How much charge puts AlN¹⁹⁺'s 1sσ level at −128?

An electron in ℝ³ has H = −½Δ − λ(13/r_A + 7/r_B) in atomic units, with A and B fixed 0.25 apart. 1sσ is the lowest level with axial angular momentum 0. We enclose the coupling λ at which its energy is −128.

Bounds are rounded outwards (lower ones down, upper ones up), and the denominator ⟨P·WP⟩ is rounded down. Gaps come from the printed bounds.

Put ξ = (r_A+r_B)/0.25, η = (r_B−r_A)/0.25 and ψ = e^(−2ξ)P(ξ,η). Times 2r_Ar_B, the equation becomes LP = λWP, with W = 5ξ + 1.5η ≥ 3.5 and
LP = −(ξ²−1)(P_ξξ − 4P_ξ) − 2ξ(P_ξ − 2P) − (1−η²)(P_ηη − 4P) + 2ηP_η.
L is symmetric for the weight e^(−4ξ), under which ξ and η are independent, with ⟨ξ⟩ = 5/4, ⟨ξ²⟩ = 13/8, ⟨ξ³⟩ = 71/32, ⟨ξ⁴⟩ = 103/32, ⟨η²⟩ = 1/3, ⟨η⁴⟩ = 1/5, ⟨η⁶⟩ = 1/7, ⟨η⁸⟩ = 1/9, ⟨η¹⁰⟩ = 1/11 and ⟨η¹²⟩ = 1/13.

λ is the lowest eigenvalue of this problem, and Temple's bound needs a floor ρ under the second. The values of 1/λ are the eigenvalues of the attraction relative to −½Δ + 128. For one charge Z they are (1/16)Z times 1 (once), 1/2, 1/3, …, from hydrogen's levels at m = 0. By Weyl's inequality, the sum's second is at most A's second plus B's first. So 1/λ₂ ≤ (13/16)(1/2) + (7/16)(1), and ρ = 32/27 will do. Adding the two top ones already gives λ ≥ 4/5.

L acts as
L(1) = 4 + 4ξ − 4η²,
L(η) = 6η + 4ξη − 4η³,
L(η²) = −2 + 10η² + 4ξη² − 4η⁴,
L(η³) = −6η + 16η³ + 4ξη³ − 4η⁵,
L(ξη⁴) = −12ξη² − 4η⁴ + 22ξη⁴ + 8ξ²η⁴ − 4ξη⁶,
so P = 4 + 5η + 5η² + 3η³ + ξη⁴ has LP = 6 + 16ξ + 12η + 20ξη + 34η² + 8ξη² + 28η³ + 12ξη³ − 24η⁴ + 22ξη⁴ − 12η⁵ + 8ξ²η⁴ − 4ξη⁶ and WP = 20ξ + 6η + 25ξη + 7.5η² + 25ξη² + 7.5η³ + 15ξη³ + 4.5η⁴ + 5ξ²η⁴ + 1.5ξη⁵.
Then ⟨P·LP⟩/⟨P·WP⟩ ≈ 418.723/390.599, the mean, is between 1.072 and 1.0721, so λ ≤ 1.0721. The residual f = LP − 1.07WP is
6 − 5.4ξ + 5.58η − 6.75ξη + 25.975η² − 18.75ξη² + 19.975η³ − 4.05ξη³ − 28.815η⁴ + 22ξη⁴ − 12η⁵ + 2.65ξ²η⁴ − 1.605ξη⁵ − 4ξη⁶.
Averaged over η, f² is about 136.75 − 228.74ξ + 105.74ξ² − 8.8921ξ³ + 0.78028ξ⁴, and its exact coefficients give ⟨f²⟩ ≤ 5.43. The variance is at most ⟨f²/W⟩/⟨P·WP⟩, and W ≥ 3.5 puts that under 5.43/(3.5×390.599) ≤ 0.00398. Temple's bound, mean − variance/(ρ − mean), is λ ≥ 1.072 − 0.00398/(32/27 − 1.0721) ≥ 1.036.

Goerisch's device recovers what W ≥ 3.5 wastes: for any polynomial w, ⟨f²/W⟩ ≤ 2⟨fw⟩ − ⟨Ww²⟩ + ⟨(f−Ww)²⟩/3.5. From 1.56 at w = 0, the best w of degrees (0,1) in ξ and η gives 1.50 (λ ≥ 1.0380), (1,2) gives 0.811 (λ ≥ 1.0536), (1,4) gives 0.751 (λ ≥ 1.0549), (2,6) gives 0.663 (λ ≥ 1.0569) and (4,8) gives 0.657 (λ ≥ 1.0571).

At w = 0, dropping any term but the 4 from 4 + 5η + 5η² + 3η³ + ξη⁴ leaves only λ ≤ 1.14 without 5η, [0.13, 1.12] without 5η², [0.82, 1.09] without 3η³ and [0.994, 1.074] without ξη⁴.

Lehmann's method maximizes Temple's bound over all P of given degrees in ξ and η, still with ρ = 32/27. The small w has the same degrees as P, and the large w, which the gap refers to, one more in ξ and two more in η. Each row raises whichever degree turns out to help more.
degrees | λ ≥ (small w) | λ ≥ (large w) | λ ≤ | gap/λ | time
(0,0) | none | none | 1.227 | – | 3 ms
(0,1) | none | 0.110 | 1.129 | 95% | 7 ms
(0,2) | 0.859 | 0.951 | 1.080 | 12% | 7 ms
(0,3) | 1.006 | 1.038 | 1.073 | 3.3% | 9 ms
(1,3) | 1.045 | 1.055 | 1.072 | 1.6% | 30 ms
(1,4) | 1.0682 | 1.0693 | 1.0708 | 0.14% | 50 ms
(1,5) | 1.06992 | 1.07032 | 1.07069 | 0.035% | 60 ms
(2,5) | 1.070545 | 1.070598 | 1.070667 | 0.0064% | 0.1 s
(2,6) | 1.070631 | 1.070649 | 1.070666 | 0.0016% | 0.2 s

By scaling, charges 13 and 7 at the distance 0.25λ have the energy (−128)/λ². By the virial theorem, distance times energy falls as they part, so AlN¹⁹⁺ at 0.25 has 1sσ above (−128)/1.070649 ≥ −119.6.